6 to 36 fermions held together by gravity in two dimensions

N identical fermions move in the two-dimensional continuum at zero total momentum, with H = Σpᵢ²/2m + Σv(rᵢⱼ) over all pairs and v(r) = −1/r. Units are ħ = m = 1. They have three spin states. Bound the bottom E of the spectrum when these hold 3 + 2 + 1, 6 + 6 + 4 or 15 + 11 + 10 particles.

Bounds are rounded outwards (lower ones down, upper ones up), with each boson energy in the summary rounded up. Gaps come from the printed numbers.

Pairs. At zero total momentum H is the sum over pairs of ap² + v with a = 2/N (Hall–Post), so an even pair is above that operator's lowest even level, and an odd pair above its lowest odd one (0 if there is none). Even pairs outnumber odd ones by at most Σ(column − row) over the Young diagram whose columns are the spin populations.
Stars. H is also half the sum, over each choice of a central particle, of the others moving independently around it in ap² + v with a = 1/(N − 1) (Lévy-Leblond). They must fill its levels by Pauli's rule. Let Fₙ be the sum of the lowest n states; labels such as 1p count the levels within a partial wave. A spin state with n particles then contributes [(N − n)Fₙ + nFₙ₋₁]/2.
Upper bounds come from determinants of oscillator orbitals, the lowest being exp(−r²/2s), filled in the order x, y, xx, xy, …. With Q quanta, their internal kinetic energy is (Q + (N − 1))/2s, and their potential energy is a sum of Talmi integrals Iₖ, the means of v in the densities r²ᵏ exp(−r²/2s). As v is concave in r², any tangent α + λr² lies above it, and that solvable problem bounds E from the same side (envelope theory).

N = 3 + 2 + 1. At a = 1/3 the even and odd levels are −3 and −1/3. The diagram gives 0, so on average at least 7.5 of the 15 pairs are odd, and E ≥ 7.5 × (−3) + 7.5 × (−1/3) ≥ −25.00. At a = 1/5 the lowest states are at or above −5 (1s) and −5/9 (2s, 1p ×2), so E ≥ 1.5 F₃ + 3.5 F₂ + 3.5 F₁ = 1.5 × (−55/9) + 3.5 × (−50/9) + 3.5 × (−5) ≥ −46.12. The determinant has Q = 3 and ⟨H⟩ = 4/s + 7I₀ + 7I₁ + I₂. At s = 0.345, I₀, I₁, … ≈ −2.13378, −1.06689, −0.800169, so ⟨H⟩ ≈ 11.59 − 23.20 and E ≤ −11.61. The tangent at r = 1.71 has α ≈ −0.8772 and λ ≈ 0.1000, so E ≤ 15α + 8√(12λ) ≤ −4.39.

N = 6 + 6 + 4. At a = 1/8 the even and odd levels are −8 and −8/9. The diagram gives −22, so at least 71 of the 120 pairs are odd, and E ≥ 49 × (−8) + 71 × (−8/9) ≥ −455.2. At a = 1/15 the lowest states are at or above −15 (1s), −5/3 (2s, 1p ×2) and −3/5 (3s, 2p ×2), so E ≥ 10 F₆ + 6 F₅ + 6 F₄ + 2 F₃ = 10 × (−106/5) + 6 × (−103/5) + 6 × (−20) + 2 × (−55/3) ≥ −492.3. The determinant has Q = 20 and ⟨H⟩ = 17.5/s + 34I₀ + (225/4)I₁ − 4I₂ + (93/4)I₃ + (21/2)I₄. At s = 0.156, I₀, I₁, … ≈ −3.1732, −1.5866, −1.1900, −0.99163, −0.86767, so ⟨H⟩ ≈ 112.2 − 224.5 and E ≤ −112.3. The tangent at r = 1.36 has α ≈ −1.103 and λ ≈ 0.1988, so E ≤ 120α + 35√(32λ) ≤ −44.0.

N = 15 + 11 + 10. At a = 1/18 the even and odd levels are −18 and −2. The diagram gives −174, so at least 402 of the 630 pairs are odd, and E ≥ 228 × (−18) + 402 × (−2) ≥ −4908. At a = 1/35 the lowest states are at or above −35 (1s), −35/9 (2s, 1p ×2), −7/5 (3s, 2p ×2, 1d ×2) and −5/7 (4s, 3p ×2, 2d ×2, 1f ×2), so E ≥ 10.5 F₁₅ + 7.5 F₁₄ + 12.5 F₁₁ + 18.5 F₁₀ + 5 F₉ = 10.5 × (−1217/21) + 7.5 × (−1202/21) + 12.5 × (−1157/21) + 18.5 × (−1142/21) + 5 × (−161/3) ≥ −3001. The determinant has Q = 84 and ⟨H⟩ ≈ 59.5/s − 387.34/√s. At s = 0.0944, ⟨H⟩ ≈ 630.3 − 1260.7 and E ≤ −630. The tangent at r = 1.28 has α ≈ −1.172 and λ ≈ 0.2384, so E ≤ 630α + 119√(72λ) ≤ −245.

Summary. The first bound puts every pair in the even level. The gap is between the best lower bound and the upper one, relative to the size of the lower bound.
N | no Pauli rule | parity | stars | upper bound | gap
3 + 2 + 1 | −45.00 | −25.00 | −46.12 | −11.61 | 54% (parity)
6 + 6 + 4 | −960.0 | −455.2 | −492.3 | −112.3 | 75% (parity)
15 + 11 + 10 | −11340 | −4908 | −3001 | −630 | 79% (stars)
Subtracting the energy of a Gaussian state of as many bosons proves that antisymmetry costs at least −25.00 + 35.34 = 10.34 for N = 6, −455.2 + 753.9 = 298.7 for N = 16 and −3001 + 8906 = 5905 for N = 36.